Sobolev's inequality for an ellipsoidal well

(a) A particle in three dimensions has H = −∇² − λv (ħ²/2m = 1), with v = 1/(s(s + 1)³) and s² = 2x² + xy + 2y² + 2z². Enclose the coupling λ* above which it binds.
(b) As in (a), with s² = 2x² + xy + 2y² + 9z².

Bounds are rounded outwards (lower ones down, upper ones up). Their gap and ratio come from the rounded numbers as printed.

(a) Sobolev's inequality ∫|∇ψ|² ≥ 3(π/2)^(4/3)‖ψ‖₆² and Hölder's exclude binding while λ(∫v^(3/2))^(2/3) ≤ 3(π/2)^(4/3). The form s² has the matrix [[2, 1/2, 0], [1/2, 2, 0], [0, 0, 2]], with determinant 15/2 and trace 6. As ∫s²v^(3/2) ds = 16/105, ∫v^(3/2) = 4π·(16/105)/√(15/2) = 64√30·π/1575, and λ* ≥ 3(165375π²/131072)^(1/3) > 6.95.

For a trial function f(s), cut off far out, |∇s|² averages to a third of the trace. Here f = 1/(s + 1) has ∫s²f′² ds = 1/3 and ∫s²vf² ds = 1/12, so λ* ≤ 2·(1/3)/(1/12) = 8.

So 6.95 ≤ λ* ≤ 8.00, a gap of 13% of the upper bound. The bounds' ratio is 1.15, of which a factor 1.02 is the arithmetic over the geometric mean of the matrix's eigenvalues.

(b) The form s² has the matrix [[2, 1/2, 0], [1/2, 2, 0], [0, 0, 9]], with determinant 135/4 and trace 13. As ∫s²v^(3/2) ds = 16/105, ∫v^(3/2) = 4π·(16/105)/√(135/4) = 128√15·π/4725, and λ* ≥ 3(1488375π²/262144)^(1/3) > 11.48.

Here f = 1/(s + 1) has ∫s²f′² ds = 1/3 and ∫s²vf² ds = 1/12, so λ* ≤ (13/3)·(1/3)/(1/12) = 52/3 < 17.34.

So 11.48 ≤ λ* ≤ 17.34, a gap of 34% of the upper bound. The bounds' ratio is 1.51, of which a factor 1.34 is the arithmetic over the geometric mean of the matrix's eigenvalues.